Where Temple's bound loses for ¹Σ⁺, ³Σ⁺ and ³Π in Li₂He₂⁸⁺ (line with spacings R, 3R/2 and R, R = 1 bohr)

Two electrons move in the continuum around fixed nuclei: Li(1), He(1), Li(2) and He(2) lie on a line in that order, with spacings R, 3R/2 and R, where R = 1. In atomic units Ĥ = h₁ + h₂ + 1/r₁₂, with h = −∇²/2 − 3/r_Li(1) − 2/r_He(1) − 3/r_Li(2) − 2/r_He(2). Energies omit the nuclear repulsion, 2·6/1 + 6/1.5 + 4/2.5 + 9/2.5 + 6/3.5 ≈ 22.914. The point group is C∞v, of whose rotations about the z axis only multiples of 45° are used to sort the states. In each of the sectors ¹Σ⁺ (totally symmetric), ³Σ⁺ and ³Π (transforming like x), the levels are E₀ ≤ E₁ ≤ …, with each multiplet counted once. How is a trial function's residual spread over kinetic energy, and what does weighting it gain?

Bounds are rounded outwards (lower ones and ρ down, upper ones up), and gaps and percentages come from the printed numbers. Gaps, w and w·m are rounded up, and shares of ‖r‖² down.

Certified lower bounds on the levels of h include −9.105 (1σ), −8.603 (2σ), −6.760 (3σ), −4.923 (1π) and −4.340 (2π). Their sums bound the levels of Ĥ, as the repulsion is positive. Bazley's projection, 1/r₁₂ ≥ (Q r₁₂ Q)⁻¹ with Q spanned by the pairs of 25 orbitals, restores part of it:

sector | some low configurations without repulsion | Bazley's E₀ ≥ | Bazley's E₁ ≥
¹Σ⁺ | (1σ)² −18.210, 1σ 2σ −17.708, (2σ)² −17.206 | −17.286 | −16.631
³Σ⁺ | 1σ 2σ −17.708, 1σ 3σ −15.865, 2σ 3σ −15.363 | −17.257 | −15.240
³Π | 1σ 1π −14.028, 2σ 1π −13.526, 1σ 2π −13.445 | −13.379 | −13.003

For a normalized ψ of K symmetrized correlated Gaussians, λ = ⟨Ĥ⟩ is an upper bound and r = (Ĥ − λ)ψ is the residual. If λ < ρ ≤ E₁, then (Ĥ − E₀)(Ĥ − ρ) ≥ 0, which gives Temple's E₀ ≥ λ − ‖r‖²/(ρ − λ). Even with half its kinetic energy, h is certified to stay above −16.6. So with T the electrons' kinetic energy and any s > 0, Ĥ + c ≥ (T + s)/2 for c = 33.2 + s/2. Dividing the product by Ĥ + c discounts the residual's short wavelengths, and gives the weighted bound E₀ ≥ λ − μ(ρ + c)/(ρ − λ) for a certified μ ≥ 2⟨r|(T + s)⁻¹|r⟩. Both norms are rounded up far enough to cover the rounding of λ.

Both norms come from m(t) = ⟨r|exp(−tT)|r⟩, in which kinetic energies above about 1/t are damped: ‖r‖² = m(0), and μ must be at least 2∫exp(−st)m(t)dt over t > 0. That integrand is convex, so trapezoids overestimate it, and any μ ≥ Σ w·m will do. The weight w is exp(−st) times the lengths of the intervals beside t, with 2/s for the unbounded one. Each sector's first table has m for several bases, and that sum for the largest, all rounded up. Its second compares some smaller bases' gaps with their error, estimated by the height δ of their λ above the best one.

¹Σ⁺ has ρ = −16.631, s = 5 and c = 35.7:

t | m, K = 16 | m, K = 64 | m, K = 256 | w | w·m
0 | 20.6 | 6.31 | 0.910 | 5.00×10⁻⁶ | 4.55×10⁻⁶
5×10⁻⁶ | not computed | not computed | 0.0920 | 2.00×10⁻⁵ | 1.84×10⁻⁶
2×10⁻⁵ | not computed | not computed | 0.0377 | 9.50×10⁻⁵ | 3.59×10⁻⁶
0.0001 | not computed | 0.982 | 0.0115 | 0.000480 | 5.52×10⁻⁶
0.0005 | 5.28 | 0.336 | 0.00329 | 0.00190 | 6.26×10⁻⁶
0.002 | 1.98 | 0.110 | 0.00111 | 0.00941 | 1.05×10⁻⁵
0.01 | 0.561 | 0.0265 | 0.000274 | 0.0457 | 1.26×10⁻⁵
0.05 | 0.0980 | 0.00416 | 3.87×10⁻⁵ | 0.148 | 5.73×10⁻⁶
0.2 | 0.0121 | 0.000429 | 3.64×10⁻⁶ | 0.203 | 7.39×10⁻⁷

The sum is at most 5.14×10⁻⁵. With μ = 5.14×10⁻⁵ and λ = −17.25977 the gap is 5.14×10⁻⁵·19.069/0.62877 ≤ 0.00156, against Temple's 0.910/0.62877 ≤ 1.45. So E₀ ∈ [−17.26133, −17.25977].

K | λ | δ | ‖r‖² | μ | Temple gap/δ | weighted gap/δ
8 | −17.120 | 0.140 | 31.8 | 0.221 | 465 | 62
16 | −17.212 | 0.0478 | 20.6 | 0.0820 | 742 | 56
32 | −17.248 | 0.0118 | 12.9 | 0.0239 | 1772 | 63

³Σ⁺ has ρ = −15.24, s = 10 and c = 38.2:

t | m, K = 16 | m, K = 64 | m, K = 256 | w | w·m
0 | 18.7 | 4.21 | 0.800 | 1.00×10⁻⁶ | 8.00×10⁻⁷
1×10⁻⁶ | not computed | not computed | 0.136 | 5.00×10⁻⁶ | 6.80×10⁻⁷
5×10⁻⁶ | not computed | not computed | 0.0427 | 1.90×10⁻⁵ | 8.12×10⁻⁷
2×10⁻⁵ | not computed | 1.07 | 0.0145 | 9.50×10⁻⁵ | 1.38×10⁻⁶
0.0001 | 9.38 | 0.454 | 0.00426 | 0.000480 | 2.05×10⁻⁶
0.0005 | 4.10 | 0.148 | 0.00129 | 0.00190 | 2.46×10⁻⁶
0.002 | 1.50 | 0.0508 | 0.000451 | 0.00932 | 4.21×10⁻⁶
0.01 | 0.442 | 0.0127 | 0.000114 | 0.0435 | 4.96×10⁻⁶
0.05 | 0.0935 | 0.00207 | 1.47×10⁻⁵ | 0.116 | 1.71×10⁻⁶
0.2 | 0.0140 | 0.000197 | 1.61×10⁻⁶ | 0.0474 | 7.64×10⁻⁸

The sum is at most 1.92×10⁻⁵. With μ = 1.92×10⁻⁵ and λ = −17.234839 the gap is 1.92×10⁻⁵·22.96/1.994839 ≤ 0.000221, against Temple's 0.800/1.994839 ≤ 0.402. So E₀ ∈ [−17.235060, −17.234839].

K | λ | δ | ‖r‖² | μ | Temple gap/δ | weighted gap/δ
1 | −15.712 | 1.52 | 43.2 | 1.69 | 60 | 54
2 | −16.272 | 0.963 | 45.4 | 1.19 | 46 | 27
4 | −16.879 | 0.356 | 39.6 | 0.454 | 68 | 18
8 | −17.115 | 0.120 | 31.7 | 0.195 | 141 | 20
16 | −17.200 | 0.0348 | 18.7 | 0.0589 | 274 | 20

³Π has ρ = −13.003, s = 10 and c = 38.2 (its Gaussians also reach ³Φ, which Bazley's bound puts above −12.275):

t | m, K = 16 | m, K = 64 | m, K = 256 | w | w·m
0 | 9.55 | 3.04 | 0.729 | 2.00×10⁻⁵ | 1.46×10⁻⁵
2×10⁻⁵ | not computed | not computed | 0.0460 | 0.000100 | 4.60×10⁻⁶
0.0001 | not computed | 0.506 | 0.0178 | 0.000480 | 8.55×10⁻⁶
0.0005 | 2.03 | 0.210 | 0.00704 | 0.00190 | 1.34×10⁻⁵
0.002 | 0.848 | 0.0782 | 0.00289 | 0.00932 | 2.70×10⁻⁵
0.01 | 0.354 | 0.0237 | 0.000818 | 0.0435 | 3.56×10⁻⁵
0.05 | 0.0885 | 0.00516 | 0.000150 | 0.116 | 1.74×10⁻⁵
0.2 | 0.0134 | 0.000661 | 1.76×10⁻⁵ | 0.0474 | 8.35×10⁻⁷

The sum is at most 0.000122. With μ = 0.000122 and λ = −13.35580 the gap is 0.000122·25.197/0.35280 ≤ 0.00872, against Temple's 0.729/0.35280 ≤ 2.07. So E₀ ∈ [−13.36452, −13.35580].

K | λ | δ | ‖r‖² | μ | Temple gap/δ | weighted gap/δ
4 | −13.124 | 0.232 | 16.8 | 0.177 | 598 | 159
8 | −13.260 | 0.0958 | 16.3 | 0.120 | 662 | 123
16 | −13.322 | 0.0338 | 9.55 | 0.0429 | 886 | 100

At most 2.72 m(t) of ‖r‖² can lie at kinetic energies T < 1/t, so the rest lies higher. That share is shown for the largest basis, using a lower bound on its ‖r‖². The table also gives the factors by which the error and the two norms fall as K grows, and the enclosure's width relative to the ionization energy (the ion's ground energy, from a separate trial function, less this level's upper bound: −9.096 + 17.259 = 8.163 for ¹Σ⁺, −9.096 + 17.234 = 8.138 for ³Σ⁺, −9.096 + 13.355 = 4.259 for ³Π).

sector | share of ‖r‖² | K | δ falls by | μ by | ‖r‖² by | width | seconds for the largest basis
¹Σ⁺ | 1 − 2.72·0.0920/0.909 ≥ 72% at T > 200000 | 8 → 32 | 12 | 9.2 | 2.5 | 0.019% | 31
³Σ⁺ | 1 − 2.72·0.0427/0.799 ≥ 85% at T > 200000 | 4 → 16 | 10 | 7.7 | 2.1 | 0.0027% | 32
³Π | 1 − 2.72·0.0460/0.728 ≥ 82% at T > 50000 | 4 → 16 | 6.9 | 4.1 | 1.8 | 0.20% | 55